Confining the equilibrium size of ¹A₁ in two electrons on charges 1, 1/3, 1, 1 and 1 (trigonal bipyramid)

Two electrons move in the continuum around fixed point charges: X(1) and X(2) are the poles of a trigonal bipyramid with every edge R, and X(3), X(4) and X(5) go round its equator. In atomic units Ĥ = h₁ + h₂ + 1/r₁₂ + C/R, with h = −∇²/2 − 1/r_X(1) − (1/3)/r_X(2) − 1/r_X(3) − 1/r_X(4) − 1/r_X(5). Here C/R is the centres' exact repulsion, so C is 3·(1/3)/1 + 6·1/1 + (1/3)/1.633 ≈ 7.204. The point group is C3v, with X(1) at (0, 0, 0.69)R, X(2) at (0, 0, −0.94)R and X(3) at (0.58, 0, −0.13)R and the others placed by symmetry. E(R) is the lowest level in ¹A₁ (totally symmetric). Where is its minimum, with the shape held fixed?

Bounds are rounded outwards (lower ones down, upper ones up), C is rounded down in the bound for small R, and each chord's constant term comes from its rounded slope. Gaps and the percentage come from the printed numbers, and the gaps are rounded up.

At each size, h is replaced by certified lower bounds on its levels, and 1/r₁₂ by the smaller (Q r₁₂ Q)⁻¹ on a set Q of orbital pairs. That is Bazley's lower bound on E, and it also gives a ρ below the next level. A normalized ψ of K correlated Gaussians gives the upper bound λ, with residual r = (Ĥ − λ)ψ. For a shift c that makes Ĥ + c positive, (Ĥ − E)(Ĥ − ρ)/(Ĥ + c) ≥ 0. This weighted form of Temple's inequality puts E within the gap μ(ρ + c)/(ρ − λ) of λ, for a certified μ ≥ ⟨r|(Ĥ + c)⁻¹|r⟩, rounded up far enough to cover the rounding of λ. An uncertified scan with a small basis locates the well and guides the choice of sizes. At R = 3, where ρ = −0.476 and c = 2.899:

K | λ | weighted gap
8 | −0.8311 | 0.0124·2.423/0.3551 ≤ 0.0847
16 | −0.8353 | 0.00327·2.423/0.3593 ≤ 0.0221
32 | −0.83653 | 0.000609·2.423/0.36053 ≤ 0.00410
64 | −0.836744 | 9.06×10⁻⁵·2.423/0.360744 ≤ 0.000609
128 | −0.8367750 | 1.38×10⁻⁵·2.423/0.3607750 ≤ 0.0000927

The well's lowest upper bound is U = −0.8367750, at R = 3. Other sizes, each with its own c, can do with fewer Gaussians where they lie well above that:

R | Bazley | ρ | K | λ | weighted gap | best lower bound L | seconds
1.2 | −0.2131 | 1.135 | 8 | −0.1682 | 0.0109·5.132/1.3032 ≤ 0.0430 | −0.2112 | 7.1
2.3 | −0.8263 | −0.242 | 32 | −0.80618 | 0.000496·2.726/0.56418 ≤ 0.00240 | −0.80858 | 10
2.81 | −0.8479 | −0.424 | 128 | −0.8352247 | 1.05×10⁻⁵·2.513/0.4112247 ≤ 0.0000642 | −0.8352889 | 58
2.94 | −0.8491 | −0.462 | 128 | −0.8366154 | 1.44×10⁻⁵·2.588/0.3746154 ≤ 0.0000995 | −0.8367149 | 66
3 | −0.8486 | −0.476 | 128 | −0.8367750 | 1.38×10⁻⁵·2.423/0.3607750 ≤ 0.0000927 | −0.8368677 | 62
3.08 | −0.8478 | −0.493 | 128 | −0.836596 | 1.60×10⁻⁵·2.468/0.343596 ≤ 0.000115 | −0.836711 | 56
3.2 | −0.8448 | −0.512 | 128 | −0.835642 | 1.39×10⁻⁵·2.537/0.323642 ≤ 0.000109 | −0.835751 | 64
3.6 | −0.8355 | −0.576 | 64 | −0.828667 | 9.37×10⁻⁵·2.523/0.252667 ≤ 0.000936 | −0.829603 | 25
4.7 | −0.8078 | −0.684 | 32 | −0.8045 | 0.000714·2.884/0.1205 ≤ 0.0171 | −0.8078 | 12
5.4 | −0.7986 | −0.722 | 16 | −0.7951 | 0.00301·2.844/0.0731 ≤ 0.1172 | −0.7986 | 9.5
5.8 | −0.7970 | −0.739 | 128 | −0.795288 | 1.14×10⁻⁵·2.919/0.056288 ≤ 0.000592 | −0.795880 | 57
6.2 | −0.7982 | −0.755 | 16 | −0.7948 | 0.00253·2.984/0.0398 ≤ 0.1897 | −0.7982 | 9.0
6.5 | −0.8001 | −0.764 | 16 | −0.7968 | 0.00242·3.028/0.0328 ≤ 0.2235 | −0.8001 | 7.6
8.5 | −0.8279 | −0.813 | 128 | −0.825848 | 2.30×10⁻⁶·3.24/0.012848 ≤ 0.000581 | −0.826429 | 66

Scaling lengths by R turns R²Ĥ into a kinetic energy plus R times a fixed potential, so R²E is concave and lies above its chords. Between sizes a and b, R²(E − U) is therefore at least its own chord less |U|(R − a)(b − R). Give each size with L > U the reach w = R√((L − U)/|U|), rounded down. By Cauchy–Schwarz, E stays above U between two sizes whose reaches add up to more than the step between them:

R | L − U | w | w + next w, against the step
1.2 | 0.6255750 | 1.03 | 1.452 > 1.1
2.3 | 0.0281950 | 0.422 | 0.54 > 0.51
2.81 | 0.0014861 | 0.118 | 0.1429 > 0.13
2.94 | 0.0000601 | 0.0249 | —
3 | −0.0000927 | no reach | —
3.08 | 0.0000640 | 0.0269 | 0.1379 > 0.12
3.2 | 0.0010240 | 0.111 | 0.444 > 0.4
3.6 | 0.0071720 | 0.333 | 1.207 > 1.1
4.7 | 0.0289750 | 0.874 | 2.024 > 0.7
5.4 | 0.0381750 | 1.15 | 2.43 > 0.4
5.8 | 0.0408950 | 1.28 | 2.61 > 0.4
6.2 | 0.0385750 | 1.33 | 2.69 > 0.3
6.5 | 0.0366750 | 1.36 | 2.305 > 2
8.5 | 0.0103460 | 0.945 | —

For small R, uniting the centres and dropping the electrons' repulsion (1s², charge 13/3) gives E ≥ −169/9 + 7.2041/R, which is at least −0.77 up to R = 0.4. Its reach there is 0.112, and 1.142 > 0.8 joins it to R = 1.2. Over R ≤ 8.5, then, E is lowest between R = 2.94 and 3.08 (±2.3%), which proves a local minimum. The chords there, rounded down to R²E ≥ 7.4472104 − 4.9930066R and 7.6769133 − 5.0695742R, keep E above −0.836895 and −0.836944, so that minimum is in [−0.836944, −0.8367750]. E is at least −0.795880 at R = 5.8 and down to −0.825848 or less at 8.5, so a barrier separates the well from the latter size. Scaling a trial function of kinetic energy T from its own size a gives E(R) ≤ T(a/R)² + (λ − T)(a/R). That is weakest between R = 6.5 and 8.5, where T = 0.8509 and 0.9631, and keeps E below −0.789 all the way. So the barrier is between 0.0408950 and 0.047944 high. The minimum is at least 0.163056 above separated centres with one 1s electron on a charge 1 and one 1s electron on another charge 1 (−1/2 − 1/2 = −1). Bazley's bounds alone first exceed U at R = 2.3 and 3.6, going outwards.